Concavity in a coupling for two bosons and an impurity on the complete graph of five sites

The bonds ⟨ij⟩ are 1–2, 1–3, 1–4, 1–5, 2–3, 2–4, 2–5, 3–4, 3–5, 4–5. Two bosons hop with amplitude −t and an impurity with −t′. Two bosons on one site have energy U, and each boson on the impurity's site adds V. Bound the lowest eigenvalue E(V) over the whole range given, and at its midpoint the ground-state mean O of dH/dV, which is the number of bosons on the impurity's site.
  (a) t = 1; t′ = 3; U = −4; −3 ≤ V ≤ −1
  (b) t = 2; t′ = 1; U = −2; 1 ≤ V ≤ 5
  (c) t = 1; t′ = 4; U = 12; −1 ≤ V ≤ 3
  (d) t = 1; t′ = 4; U = 2; −7 ≤ V ≤ −1

Bounds are rounded outwards (lower ones down, upper ones up). Percentages come from the rounded numbers as printed.

(a) Let ψ depend on the particles' sites, in the order named. No off-diagonal element is positive, so by Perron–Frobenius some ground state is nonnegative and has every symmetry. Up to the site permutations (1 2 3 4 5) and (1 2), and exchanging the bosons, the amplitudes (with their weights) are ψ₁ on [1,1,1] (5), ψ₂ on [1,1,2] (20), ψ₃ on [1,2,1] (40), ψ₄ on [1,2,3] (60). The weight w counts the configurations that share an amplitude. H is symmetric for the squared norm Σ wψ², and ⟨H⟩ = Σ wψ(Hψ)/Σ wψ². On the amplitudes, H acts as
  (Hψ)₁ = (−4 + 2V)ψ₁ − 12ψ₂ − 8ψ₃
  (Hψ)₂ = −3ψ₁ − 13ψ₂ − 2ψ₃ − 6ψ₄
  (Hψ)₃ = −ψ₁ − ψ₂ + (−6 + V)ψ₃ − 12ψ₄
  (Hψ)₄ = −2ψ₂ − 8ψ₃ − 10ψ₄

For any positive ψ, the lowest level is a weighted average of the entry-by-entry ratios Hψ/ψ, as the overlap of ψ with that nonnegative ground state shows. So the least ratio is a lower bound (Barta). Barta's bound at the two ends:
  at V = −3, ψ = (27, 19, 14, 12) gives Hψ = (−610, −428, −316, −270) and E ≥ −610/27 ≥ −22.60
  at V = −1, ψ = (34, 30, 20, 19) gives Hψ = (−724, −646, −432, −410) and E ≥ −108/5 = −21.6
A minimum of linear functions is concave, so in between E lies above the chord through these bounds: E ≥ −21.1 + 0.5V.

The trial state (14, 11, 8, 7) gives
  E ≤ [−17640 − 53460 − 50240 − 65520 + (1960 + 2560)V]/(980 + 2420 + 2560 + 2940) = (−186860 + 4520V)/8900,
so −22.100 ≤ E(−2) ≤ −22.01. The midpoint's ground state is a trial state at both ends, so E(midpoint ± s) ≤ E(midpoint) ± sO. Thus (−21.6 + 22.01) ≤ O ≤ (−22.01 + 22.6), or 0.410 ≤ O ≤ 0.590. Numerically (uncertified) E(−2) ≈ −22.015 and O ≈ 0.496, so the range is 36% of |O|.

(b) Now
  (Hψ)₁ = (−2 + 2V)ψ₁ − 4ψ₂ − 16ψ₃
  (Hψ)₂ = −ψ₁ − 5ψ₂ − 4ψ₃ − 12ψ₄
  (Hψ)₃ = −2ψ₁ − 2ψ₂ + (−7 + V)ψ₃ − 9ψ₄
  (Hψ)₄ = −4ψ₂ − 6ψ₃ − 10ψ₄

Barta's bound at the two ends:
  at V = 1, ψ = (45, 51, 43, 46) gives Hψ = (−892, −1024, −864, −922) and E ≥ −864/43 ≥ −20.10
  at V = 5, ψ = (26, 47, 31, 42) gives Hψ = (−476, −889, −586, −794) and E ≥ −889/47 ≥ −18.92
The chord gives E ≥ −20.395 + 0.295V.

The trial state (8, 12, 9, 11) gives
  E ≤ [−8320 − 56640 − 72720 − 139920 + (640 + 3240)V]/(320 + 2880 + 3240 + 7260) = (−277600 + 3880V)/13700,
so −19.510 ≤ E(3) ≤ −19.41. The ends then give (−18.92 + 19.41)/2 ≤ O ≤ (−19.41 + 20.1)/2, or 0.245 ≤ O ≤ 0.345. Numerically E(3) ≈ −19.415 and O ≈ 0.287, so the range is 35% of |O|.

(c) Now
  (Hψ)₁ = (12 + 2V)ψ₁ − 16ψ₂ − 8ψ₃
  (Hψ)₂ = −4ψ₁ − 2ψ₃ − 6ψ₄
  (Hψ)₃ = −ψ₁ − ψ₂ + (−7 + V)ψ₃ − 15ψ₄
  (Hψ)₄ = −2ψ₂ − 10ψ₃ − 12ψ₄

Barta's bound at the two ends:
  at V = −1, ψ = (23, 21, 51, 49) gives Hψ = (−514, −488, −1187, −1140) and E ≥ −1187/51 ≥ −23.28
  at V = 3, ψ = (19, 23, 48, 54) gives Hψ = (−410, −496, −1044, −1174) and E ≥ −87/4 = −21.75
The chord gives E ≥ −22.8975 + 0.3825V.

The trial state (6, 6, 14, 15) gives
  E ≤ [−4080 − 17040 − 187600 − 298800 + (360 + 7840)V]/(180 + 720 + 7840 + 13500) = (−507520 + 8200V)/22240,
so −22.515 ≤ E(1) ≤ −22.45. The ends then give (−21.75 + 22.45)/2 ≤ O ≤ (−22.45 + 23.28)/2, or 0.350 ≤ O ≤ 0.415. Numerically E(1) ≈ −22.459 and O ≈ 0.380, so the range is 17% of |O|.

(d) Now
  (Hψ)₁ = (2 + 2V)ψ₁ − 16ψ₂ − 8ψ₃
  (Hψ)₂ = −4ψ₁ − 10ψ₂ − 2ψ₃ − 6ψ₄
  (Hψ)₃ = −ψ₁ − ψ₂ + (−7 + V)ψ₃ − 15ψ₄
  (Hψ)₄ = −2ψ₂ − 10ψ₃ − 12ψ₄

Barta's bound at the two ends:
  at V = −7, ψ = (50, 27, 40, 30) gives Hψ = (−1352, −730, −1087, −814) and E ≥ −1087/40 ≥ −27.18
  at V = −1, ψ = (45, 41, 51, 49) gives Hψ = (−1064, −986, −1229, −1180) and E ≥ −1229/51 ≥ −24.10
The chord gives E ≥ −23.589 + 0.513V, with its left end kept and its slope rounded down.

The trial state (7, 5, 7, 6) gives
  E ≤ [−4270 − 12800 − 42280 − 54720 + (490 + 1960)V]/(245 + 500 + 1960 + 2160) = (−114070 + 2450V)/4865,
so −25.641 ≤ E(−4) ≤ −25.46. The ends then give (−24.1 + 25.46)/3 ≤ O ≤ (−25.46 + 27.18)/3, or 0.453 ≤ O ≤ 0.574. Numerically E(−4) ≈ −25.462 and O ≈ 0.507, so the range is 24% of |O|.